A few dressed operators in place of all of T1 and T2: 5 electrons in 7 orbitals of the radical [BH2][Al][CH3]

The radical CH₅AlB (SMILES [BH2][Al][CH3]). Its heavy atoms lie in the xy plane. Bond lengths in Å: B–Al 1.95; Al–C 2.02. We keep 5 electrons in 7 localized ROHF/def2-SVP orbitals of the doublet, and freeze the other 24. Filled in the mean field: 1 = σ(Al–C), 2 = σ(B–Al). Half filled: 3 = π(B–Al). Empty: 4 = pz(Al), 5 = π*(B–Al), 6 = σ*(Al–C), 7 = σ*(B–Al).

H = Σ h_pq E_pq + ½ Σ (pq|rs)(E_pq E_rs − δ_qr E_ps), where E_pq = a_p†a_q + b_p†b_q, and a and b annihilate up and down electrons. Our bounds are for this finite model, defined by these rounded integrals, with h_pq = h_qp, (pq|rs) = (qp|rs) = (rs|pq) and all others zero. Repulsion integrals under 8 were replaced by their mean field. All energies are in millihartree.
h11 = −1757, h22 = −1748, h33 = −1285, h44 = −1258, h55 = −1151, h66 = −1105, h77 = −1083, h12 = −45, h13 = −1, h16 = −18, h17 = 11, h23 = −1, h26 = 2, h27 = −12, h35 = 40, h36 = −1, h37 = −2, h56 = −4, h67 = 197
(11|11) = 561, (11|22) = 227, (11|33) = 205, (11|44) = 281, (11|55) = 228, (11|66) = 460, (11|77) = 219, (22|22) = 482, (22|33) = 341, (22|44) = 298, (22|55) = 332, (22|66) = 248, (22|77) = 431, (33|33) = 302, (33|44) = 245, (33|55) = 301, (33|66) = 217, (33|77) = 325, (44|44) = 315, (44|55) = 248, (44|66) = 282, (44|77) = 275, (55|55) = 326, (55|66) = 234, (55|77) = 338, (66|66) = 414, (66|77) = 233, (77|77) = 430
(14|14) = 14, (15|15) = 9, (16|16) = 103, (17|17) = 9, (23|23) = 52, (24|24) = 30, (25|25) = 18, (26|26) = 14, (27|27) = 87, (34|34) = 9, (35|35) = 80, (37|37) = 22, (45|45) = 10, (46|46) = 24, (47|47) = 26, (56|56) = 16, (57|57) = 29
(11|12) = 10, (11|16) = −83, (11|17) = 41, (11|26) = 32, (11|27) = −31, (11|35) = −53, (11|67) = −15, (22|12) = −17, (22|16) = 37, (22|17) = −26, (22|26) = −39, (22|27) = 46, (22|35) = 33, (33|16) = 27, (33|17) = −16, (33|26) = −18, (33|27) = 23, (33|35) = 31, (44|12) = 9, (44|16) = 32, (44|27) = −33, (44|35) = −31, (55|16) = 26, (55|17) = −15, (55|26) = −9, (55|27) = 38, (55|35) = 44, (66|12) = 8, (66|16) = −60, (66|17) = 24, (66|26) = 23, (66|27) = −30, (66|35) = −46, (66|67) = −14, (77|12) = −16, (77|16) = 30, (77|17) = −27, (77|26) = −26, (77|27) = 72, (77|35) = 53
(12|16) = 8, (12|27) = −15, (12|35) = −14, (14|24) = 13, (14|46) = 17, (14|47) = −11, (15|23) = −11, (15|56) = 11, (15|57) = −8, (16|17) = −14, (17|27) = −11, (17|35) = −11, (23|37) = −9, (23|56) = −12, (23|57) = 34, (24|46) = 15, (24|47) = −27, (25|37) = 18, (25|56) = 9, (26|27) = −10, (26|35) = −14, (27|35) = 63, (34|45) = −8, (36|56) = −8, (37|56) = 8, (46|47) = −12, (56|57) = −8

Can we bound the energy E of the lowest doublet to within 0.4 with a few well-chosen sums of cubic operators? The variational 2-RDM (two-electron reduced density matrix) lower bound, or bootstrap, is a semidefinite program. Its unknowns are the one- and two-body moments (expectation values), and it minimizes ⟨H⟩ under conditions that the true state meets. The moments that it finds, the minimizer, need not be those of any state. They can be taken real, and averaged over spin rotations and the changes of orbitals' signs that leave H unchanged. For an open shell, averaging over rotations makes the program smaller but the bound weaker. We start with the sum rules ⟨N⟩ = 5, ⟨E_pq N⟩ = 5⟨E_pq⟩ and ⟨S²⟩ = ¾, and with ⟨O†O⟩ ≥ 0 for every O that removes two electrons (the P condition), adds two (Q) or moves one (G). The three-index conditions T1 and T2 are large, so we impose them only on a few chosen operators, such as eigenvectors of their matrices at the current minimizer. Each can give a separate inequality, or a row of a small matrix, which covers their combinations too. At each step we try further conditions, shortlist them by their results, and from that list keep the cheapest that meets the target, or else the cheapest that gains at least nine tenths as much as the best.

For orbital 1, say, α1 = a1†a1, β1 = b1†b1, α1′ = 1 − α1, n1 = E11, m1 = 2 − n1, q1 = n1 − 1, S1 is its spin, and s1 and d1 project on single and double occupation. A configuration lists the number of electrons in each orbital. The upper bound comes from a trial state, here the lowest doublet eigenvector, at −5332.586. Its main configurations, with their weights rounded down, are 2210000 96.9%, 2100101 0.92%, 0210020 0.79%, 2010002 0.50%, 2100110 0.16%, 0210011 0.11%. Numbers are computed in floating point unless they are called proved. Proved bounds are rounded outwards. Unproved energies and gains can be off by 1 in their last digit, as we round them so that they add up. Working uses the printed numbers, an expectation value given without working uses the unrounded moments, and a 0 may be a small number rounded.

Step 1. P, Q and G give −5339.103, which leaves a gap of 6.517. We show a few of the moments, rounded, in units of 10⁻⁴. We mostly pick ones that differ a lot from the trial state's, or that a test below depends on.
moment | meaning | trial state | minimizer
n4 | electrons in pz(Al) | 38 | 143
q3 | excess electrons in π(B–Al) | −111 | −246
m1m2 | holes in σ(Al–C) times holes in σ(B–Al) | 23 | 335
m1n6 | holes in σ(Al–C) times electrons in σ*(Al–C) | 351 | 445
m1n7 | holes in σ(Al–C) times electrons in σ*(B–Al) | 45 | 170
E61² | a pair from σ(Al–C) to σ*(Al–C) | −1781 | −1971
E52E73 | electrons from σ(B–Al) to π*(B–Al) and from π(B–Al) to σ*(B–Al) | 200 | −153
Against the trial state, the minimizer changes the terms of H that move no electrons by +9.66. Among the others, it saves most on moving two electrons from σ(B–Al) and π(B–Al) to π*(B–Al) and σ*(B–Al) (−2.40), then a pair from σ(Al–C) to σ*(Al–C) (−1.96), then two electrons from σ(Al–C) and σ(B–Al) to π(B–Al) and π*(B–Al) (−1.44).

Erdahl's T1 condition is ⟨O†O + OO†⟩ ≥ 0 for any sum O of products of three annihilators. The three-body terms cancel. T2 is like T1, but for products of a creator followed by two annihilators.
We count one eigenvector for each spin multiplet, and mark the quartets with a star. T1's lowest eigenvalues are −72, −65, −57, −54, −52, −36, −32, −27, −26, −25*, −24*. T2's lowest eigenvalues are −142, −137, −122, −101, −95, −87, −87, −84, −81, −80, −78. The lowest eigenvector of T2 begins 0.27 a2†b3a3 + 0.25 b2†b6b2 − 0.23 b1†b6b1 − 0.23 a1†b6a1 + 0.23 a3†a3b2 + 0.23 a2†b2a2. These terms carry 35% of its weight, and on their own give ⟨O†O + OO†⟩ = 701, so the small terms are what makes it negative.

To find the numbered tests, we scan thousands of simple three-index inequalities at the minimizer, and pick a few that it breaks, favouring short ones with a large estimated gain.

(1) This tests the spins and occupations of σ(Al–C), σ*(Al–C) and σ*(B–Al) with the T1 operators u = a1a6b7 and v = a1b6a7, writing (u,v) for ⟨u†v + vu†⟩.
(u,u) = ⟨α1α6β7 + α1′α6′β7′⟩ = ⟨α1′ − α1′α6 − α1′β7 + α6β7⟩ = 136 − 112 − 40 + 17 = 1
(v,v) = ⟨α1β6α7 + α1′β6′α7′⟩ = ⟨α1′ − α1′β6 − α1′α7 + β6α7⟩ = 136 − 111 − 45 + 17 = −3, which is already impossible
(u,v) = ⟨−a6†b7†b6a7⟩ = −17
For O = u + v, (O,O) = 1 + (−3) + 2(−17) = −36, which is impossible. The trial state gives 18.3.

T2′ extends T2 by letting each of its two squares add its own single annihilators, on any of the same orbitals, to O. Three sets in braces give the orbitals for each of O's three factors. Eigenvectors halfway to the trial state are taken at the mean of its moments and the minimizer's.
A condition's cost is its number of Lagrange multipliers: one for an equation or inequality, and r(r + 1)/2 for each spin block with r rows, which makes 3724 for P, Q and G. Its gain is the rise in the bound when we add it and solve again.
To search for good orbitals for a type of condition, we estimate the gains of many choices, solve with up to three of the most promising, and list the best. Other candidates may just take the orbitals of a numbered test. In all we solve with 12 conditions, and list 11.
condition | cost | gain
lowest T1 eigenvector | 1 | 0.488
lowest T2 eigenvector | 1 | 1.260
T1 on {1}{6}{7} | 4 | 0.318
9 lowest T1 eigenvectors as separate inequalities | 9 | 1.265
9 lowest T2 eigenvectors as separate inequalities | 9 | 1.805
9 lowest T1 eigenvectors as one matrix | 45 | 1.338
9 lowest T2 eigenvectors as one matrix | 45 | 2.324
9 lowest T2 eigenvectors halfway to the trial state as one matrix | 45 | 2.982
18 lowest T1 eigenvectors as one matrix | 126 | 1.727
T2′ on the commutators [H, a_p] | 231 | 0.000
T1 on {6,7}{1,2,6}{4,6,7} | 259 | 0.575
We keep the 9 lowest T2 eigenvectors halfway to the trial state as one matrix, and the gap falls to 3.535.

Step 2.
moment | meaning | trial state | minimizer
q3 | excess electrons in π(B–Al) | −111 | −187
s3 | π(B–Al) singly occupied | 9878 | 9799
m1m2 | holes in σ(Al–C) times holes in σ(B–Al) | 23 | 115
S1·S2 | spin correlation of σ(Al–C) and σ(B–Al) | −10 | −21
E52E73 | electrons from σ(B–Al) to π*(B–Al) and from π(B–Al) to σ*(B–Al) | 200 | −43

T1's lowest eigenvalues are −29, −20, −19, −15, −13, −13, −11, −8.7*, −7.8, −5.4*, −3.5. T2's lowest eigenvalues are −46, −38, −37, −35, −33, −33*, −31, −29, −29, −27, −26. The lowest eigenvector of T2 begins 0.73 a1†a3b1 + 0.37 b1†b3b1 − 0.36 a1†b3a1 + 0.21 a2†a3b2 + 0.15 b3†b6b1. These terms carry 87% of its weight, and on their own give ⟨O†O + OO†⟩ = −20.

(2) This tests the amplitude for moving an electron from σ(Al–C) to σ(B–Al) with the T2 operators u = b1†a1a2, v = b2†a1a6 and w = b2†a1a2.
(u,u) = ⟨α1β1′α2 + α1′β1α2′⟩ = ⟨β1′ − α1′β1′ + α1′α2′ − β1′α2′⟩ = 118 − 103 + 22 − 36 = 1
(v,v) = ⟨α1β2′α6 + α1′β2α6′⟩ = ⟨α1′ − α1′β2′ − α1′α6 + β2′α6⟩ = 118 − 36 − 96 + 8 = −6, which is already impossible
(w,w) = ⟨α1α2β2′ + α1′α2′β2⟩ = ⟨β2′ + α1′α2′ − α1′β2′ − α2′β2′⟩ = 164 + 22 − 36 − 103 = 47
(u,v) = ⟨−a6†b1†b2a2⟩ = −3
(u,w) = ⟨−b2†b1 + b2†b1α1′ + b2†b1α2′⟩ = −33 + 4 + 11 = −18
(v,w) = ⟨−a6†a2α1′ + a6†a2β2′⟩ = −3 + (−8) = −11
For O = 2u + 2v + w, (O,O) = 4(1) + 4(−6) + 47 + 8(−3) + 4(−18) + 4(−11) = −113, which is impossible. The trial state gives 78.

We solve with 11 conditions, and list 10.
condition | cost | gain
lowest T1 eigenvector | 1 | 0.113
(2) with any coefficients | 6 | 0.129
9 lowest T1 eigenvectors as separate inequalities | 9 | 0.465
9 lowest T2 eigenvectors as separate inequalities | 9 | 0.829
16 lowest T1 eigenvectors as separate inequalities | 16 | 0.466
9 lowest T1 eigenvectors as one matrix | 37 | 0.499
9 lowest T2 eigenvectors as one matrix | 37 | 0.966
18 lowest T2 eigenvectors as one matrix | 139 | 1.075
9 lowest T2 eigenvectors in one matrix with those kept | 154 | 1.174
T1 on {1,7}{6,7}{2,3,6} | 218 | 0.102
We keep the 18 lowest T2 eigenvectors as one matrix, and the gap falls to 2.460.

Step 3.
moment | meaning | trial state | minimizer
d4 | pz(Al) doubly occupied | 19 | 30
m2 | holes in σ(B–Al) | 280 | 327
S3·S4 | spin correlation of π(B–Al) and pz(Al) | 0 | 14
E72² | a pair from σ(B–Al) to σ*(B–Al) | −1406 | −1507
E52E73 | electrons from σ(B–Al) to π*(B–Al) and from π(B–Al) to σ*(B–Al) | 200 | 92

T1's lowest eigenvalues are −18, −8.5, −7.8, −6.4, −6.4, −5.3, −5.1, −4.7*, −3.9*, −3.6, −3.4. T2's lowest eigenvalues are −25, −20, −18, −18, −17, −16, −16, −15, −14, −13, −12*. The lowest eigenvector of T2 begins 0.59 a6†b6a3 + 0.31 a7†b7a3 + 0.30 b6†b6b3 − 0.29 a6†a6b3 − 0.28 a6†b6a5. These terms carry 70% of its weight, and on their own give ⟨O†O + OO†⟩ = 2.

(3) This tests the spins and occupations of π(B–Al) and pz(Al) with the T2 operators u = b4†b3a4, v = α4a3 and w = β4a3.
(u,u) = ⟨β3α4β4′ + β3′α4′β4⟩ = ⟨β4 + β3α4 − β3β4 − α4β4⟩ = 31 + 9 − 19 − 30 = −9, which is already impossible
(v,v) = ⟨α3α4 + α3′α4⟩ = ⟨α4⟩ = 31
(w,w) = ⟨α3β4 + α3′β4⟩ = ⟨β4⟩ = 31
(u,v) = ⟨−a3†b4†b3a4⟩ = 9
(u,w) = ⟨a3†b4†b3a4⟩ = −9
(v,w) = ⟨α4β4⟩ = 30
For O = 2u − v + w, (O,O) = 4(−9) + 31 + 31 − 4(9) + 4(−9) − 2(30) = −106, which is impossible. The trial state gives 0.

condition | cost | gain
(3) alone | 1 | 0.032
9 lowest T1 eigenvectors as separate inequalities | 9 | 0.122
9 lowest T2 eigenvectors as separate inequalities | 9 | 0.220
14 lowest T1 eigenvectors as separate inequalities | 14 | 0.124
18 lowest T2 eigenvectors as separate inequalities | 18 | 0.320
9 lowest T1 eigenvectors as one matrix | 31 | 0.141
9 lowest T1 eigenvectors halfway to the trial state as one matrix | 31 | 0.143
9 lowest T2 eigenvectors as one matrix | 45 | 0.321
T2′ on the commutators [H, a_p] | 231 | 0.000
T2 on {1,6,7}†{2,7}{6,7} | 276 | 0.076
9 lowest T2 eigenvectors in one matrix with those kept | 598 | 0.620
We keep the 9 lowest T2 eigenvectors in one matrix with those kept, and the gap falls to 1.840.

Step 4. The unit is now 10⁻⁵.
moment | meaning | trial state | minimizer
d6 | σ*(Al–C) doubly occupied | 830 | 884
q3 | excess electrons in π(B–Al) | −1112 | −1463
s3 | π(B–Al) singly occupied | 98785 | 98449
E76 | an electron from σ*(Al–C) to σ*(B–Al) | −1225 | −1304
E72² | a pair from σ(B–Al) to σ*(B–Al) | −14056 | −14911
Against the trial state, the minimizer changes the terms of H that move no electrons by +1.85. Among the others, it saves most on moving a pair from σ(B–Al) to σ*(B–Al) (−0.74), then a pair from σ(Al–C) to σ*(Al–C) (−0.48), then two electrons from σ(Al–C) and σ(B–Al) to π(B–Al) and π*(B–Al) (−0.41).

T1's lowest eigenvalues are −83, −71, −38, −26, −20, −19, −17, −11, −5.6*. T2's lowest eigenvalues are −111, −106, −100, −96, −89, −85, −82, −76*, −73, −67, −66*. The lowest eigenvector of T2 begins 0.47 b5†b6b1 − 0.41 b5†b7b2 + 0.35 a5†a6b1 − 0.32 a5†b7a2 + 0.21 b5†b7b1. These terms carry 66% of its weight, and on their own give ⟨O†O + OO†⟩ = 85.

(4) This tests the amplitude for moving an electron from σ*(Al–C) to σ*(B–Al) with the T2 operators u = b6†a6a7 and v = b7†a6a7.
(u,u) = ⟨α6β6′α7 + α6′β6α7′⟩ = ⟨β6 − α6β6 + α6α7 − β6α7⟩ = 1081 − 884 + 15 − 113 = 99
(v,v) = ⟨α6α7β7′ + α6′α7′β7⟩ = ⟨β7 + α6α7 − α6β7 − α7β7⟩ = 1229 + 15 − 113 − 624 = 507
(u,v) = ⟨b7†b6 − b7†b6α6 − b7†b6α7⟩ = −652 − (−239) − (−148) = −265
For O = 2u + v, (O,O) = 4(99) + 507 + 4(−265) = −157, which is impossible. The trial state gives 74. Mixing in 157/231 ≈ 68% of the trial state would repair it, so alone it can close at most that much of the gap.

condition | cost | gain
(4) alone | 1 | 0.014
9 lowest T1 eigenvectors as separate inequalities | 9 | 0.097
9 lowest T2 eigenvectors as separate inequalities | 9 | 0.201
4 lowest T1 eigenvectors halfway to the trial state as one matrix | 10 | 0.119
T2 on {2,6,7}†{6}{7} | 27 | 0.019
9 lowest T1 eigenvectors as one matrix | 37 | 0.124
9 lowest T2 eigenvectors as one matrix | 37 | 0.267
18 lowest T2 eigenvectors as one matrix | 115 | 0.371
9 lowest T2 eigenvectors in one matrix with those kept | 909 | 0.379
We keep the 18 lowest T2 eigenvectors as one matrix, and the gap falls to 1.469.

Step 5. The unit is now 10⁻⁴.
moment | meaning | trial state | minimizer
n4 | electrons in pz(Al) | 38 | 52
s3 | π(B–Al) singly occupied | 9878 | 9851
m1m2 | holes in σ(Al–C) times holes in σ(B–Al) | 23 | 53
E72² | a pair from σ(B–Al) to σ*(B–Al) | −1406 | −1448
E51E32 | electrons from σ(Al–C) to π*(B–Al) and from σ(B–Al) to π(B–Al) | 304 | 492

T1's lowest eigenvalues are −3.4, −3.1, −2.0, −1.7, −0.8, −0.1. T2's lowest eigenvalues are −6.9, −6.5, −6.3, −5.8, −5.0, −4.9, −4.6, −4.4, −4.0, −4.0*, −3.8. The lowest eigenvector of T2 begins 0.49 a2†a3b2 − 0.25 a2†b3a2 + 0.24 b2†b3b2 − 0.23 a7†b7a3 − 0.23 a5†b7a7. These terms carry 47% of its weight, and on their own give ⟨O†O + OO†⟩ = 22.

condition | cost | gain
lowest T1 eigenvector | 1 | 0.010
2 lowest T1 eigenvectors halfway to the trial state as one matrix | 3 | 0.029
6 lowest T1 eigenvectors as separate inequalities | 6 | 0.029
9 lowest T2 eigenvectors as separate inequalities | 9 | 0.097
18 lowest T2 eigenvectors as separate inequalities | 18 | 0.110
6 lowest T1 eigenvectors as one matrix | 21 | 0.040
9 lowest T2 eigenvectors as one matrix | 45 | 0.128
9 lowest T2 eigenvectors in one matrix with those kept | 1674 | 0.414
We keep the 9 lowest T2 eigenvectors in one matrix with those kept, and the gap falls to 1.055.

Step 6.
moment | meaning | trial state | minimizer
n4 | electrons in pz(Al) | 38 | 54
q3 | excess electrons in π(B–Al) | −111 | −127
s3 | π(B–Al) singly occupied | 9878 | 9857
E76 | an electron from σ*(Al–C) to σ*(B–Al) | −122 | −133
E72² | a pair from σ(B–Al) to σ*(B–Al) | −1406 | −1448

T1's lowest eigenvalues are −2.7, −1.4, −0.9, −0.4. T2's lowest eigenvalues are −3.1, −2.9, −2.7, −2.6, −2.3, −2.2, −2.0, −1.9*, −1.8, −1.7, −1.7*. The lowest eigenvector of T2 begins 0.29 a2†a6b1 + 0.23 a5†b3a3 + 0.21 b2†b6b1 − 0.20 a5†b7a7 − 0.20 b3†b5b3. These terms carry 26% of its weight, and on their own give ⟨O†O + OO†⟩ = 208.

condition | cost | gain
lowest T1 eigenvector halfway to the trial state | 1 | 0.027
4 lowest T1 eigenvectors as separate inequalities | 4 | 0.027
9 lowest T2 eigenvectors as separate inequalities | 9 | 0.054
4 lowest T1 eigenvectors as one matrix | 10 | 0.035
9 lowest T2 eigenvectors halfway to the trial state as one matrix | 31 | 0.071
9 lowest T2 eigenvectors as one matrix | 37 | 0.074
9 lowest T2 eigenvectors in one matrix with those kept | 2173 | 0.161
We keep the 9 lowest T2 eigenvectors in one matrix with those kept, and the gap falls to 0.894.

We stop here, at our limit of six steps.

These six additions cost 4744, and fall short of the target. Leaving out each addition in turn would lose 0.000, 0.000, 0.000, 0.000, 0.000 and 0.161. For comparison, P, Q and G would leave 3.760 with all of T1 at a cost of 6958, or 0.238 with all of T2′ at a cost of 74781.

For the member of the multiplet with Sz = S, which S₊ annihilates, instead of the average over rotations, P, Q and G alone would cost 10675 and leave an energy gap of 3.238.

For the conditions that we kept, the Lagrange multipliers write H as a constant plus terms with nonnegative expectation values (a sum-of-squares certificate, too long to print). Rounding them and the trial state, checking in exact arithmetic and rounding the result outwards proves −5333.481 ≤ E ≤ −5332.586.
Evaluating the certificate in the trial state shows where the remaining gap is, rounded so as to add up: 0.068 in P, 0.046 in Q, 0.173 in G, 0.050 in step 5's addition and 0.557 in step 6's addition. The other conditions have under 0.001 each.